Delsarte–Yudin bounds for 200 particles on the sphere S¹⁸ with the logarithmic repulsion −ln r

N = 200 classical particles lie on the unit sphere in ℝ¹⁹, and r is the chord between two. The energy E sums −ln r over all 19900 pairs, and E₀ is its minimum.

Bounds are rounded outwards (lower ones down, upper ones up). Gaps come from the printed bounds.

With t = x·y = 1 − r²/2, a pair has f(t) = −½ ln(2 − 2t). The zonal polynomials of S¹⁸ are P₁ = t, P₂ = (19t² − 1)/18, P₃ = (7t³ − t)/6, P₄ = (161t⁴ − 42t² + 1)/120, … By the addition theorem, each structure factor S_k = 1 + (1/100) Σ_pairs P_k(t) is a sum of squares. For h = Σ c_k P_k,
E = 20000 c₀ − 100 h(1) + Σ_pairs (f − h) + 100 Σ_(k≥1) c_k S_k,
so E₀ ≥ 20000 c₀ − 100 h(1) if h ≤ f and c₁, c₂, … ≥ 0.

Where should h touch f? The uniform moments are ⟨t^j⟩ = 0, 1/19, 0, 1/133, … If S₁ to S_m vanished, a particle's 199 partners would have Σ t^j = 200⟨t^j⟩ − 1 = −1, 181/19, −1, 67/133, … up to j = m. Rule m, the Gauss or Radau quadrature for these sums, puts w partners at each root t of a polynomial. As f's derivatives are nonnegative, its Hermite interpolant there is an h ≤ f. Each has c_k ≥ 0, and proves E₀ ≥ 100 Σ w f. The last column is the rule's own 1 + Σ w P_(m+1)(t), which no real configuration can make negative. All entries are calculated from the unrounded t and w.
m | polynomial | t (w) | f(t) | lower bound | S_(m+1)
1 | 199t + 1 | −0.005 (199) | −0.3491 | −6947 | −10
2 | (t + 1)(209t − 9) | −1 (9.17), 0.043 (189.83) | −0.6931, −0.3246 | −6797.0 | −9.5
3 | 190t² + 19t − 9 | −0.273 (79.46), 0.173 (119.54) | −0.4674, −0.2514 | −6719.21 | 0.064
At m = 4 the rule needs w = −0.066 at t = −1. Rule 3 has S₅ = 1.4, S₆ = 1.3, S₇ = 0.84, S₈ = 0.90, S₉ = 1.1, and nothing negative up to k = 16, so by duality those degrees add nothing.

For an explicit h of degree 3, round the nodes to −0.3, −0.3, 0.2, 0.2 (doubled where h is tangent). Calculated unrounded and shown to 6 decimals, f's divided differences are
order 0: −0.477756, −0.477756, −0.235002, −0.235002
order 1: 0.384615, 0.485508, 0.625
order 2: 0.201785, 0.278984
order 3: 0.154399
h = −0.477756 + 0.384615(t + 0.3) + 0.201785(t + 0.3)² + 0.154399(t + 0.3)²(t − 0.2)
= −0.34699 + 0.501054t + 0.263544t² + 0.154399t³
= −0.333119 + 0.523111 P₁ + 0.249674 P₂ + 0.132342 P₃.
Here f − h = (t + 0.3)²(t − 0.2)² f⁽⁴⁾(ξ)/24 ≥ 0, h(1) = 0.572008 and E₀ ≥ −6719.6.

The best of 17 numerical descents has, numerically, 200 inequivalent sites, with t from −0.484 to 0.345. Its verified energy gives −6719.21 ≤ E₀ ≤ −6716.41. Random positions average −6612.8, so the correlation energy (the amount that the upper bound saves) is 103.6. Relative to the correlation energy, the gap is 223% at degree 1, 78% at 2 and 2.7% at 3.

Of the remaining gap of 2.80, Σ (f − h) supplies 97.5% (all shares are uncertified, and from unrounded values). Here the trial's pairs are assigned to the relaxed optimum's nearest shell in t:
r | partners, relaxed | partners, trial | share of gap
1.286 | 120 | 120.51 | 57.5%
1.596 | 79.5 | 78.49 | 40.0%
The S_k supply 2.5%. Forbidding P_k at degree 3 adds the last column to the relative gap. A 0 means zero within the solvers' tolerance.
k | c_k | relaxed S_k | trial S_k | share of gap | loss
1 | 0.523 | 0 | 0 | 0% | 3300%
2 | 0.247 | 0 | 8.0×10⁻⁵ | 0.1% | 219%
3 | 0.130 | 0 | 0.0051 | 2.4% | 75%

No slack term can exceed the gap, so a ground state has every r ≥ 0.03 (by interval bounds on the last f − h; the trial's least is 1.144) and S₁ ≤ 2.80/(100c₁) ≤ 0.054, or |Σx| ≤ 3.3.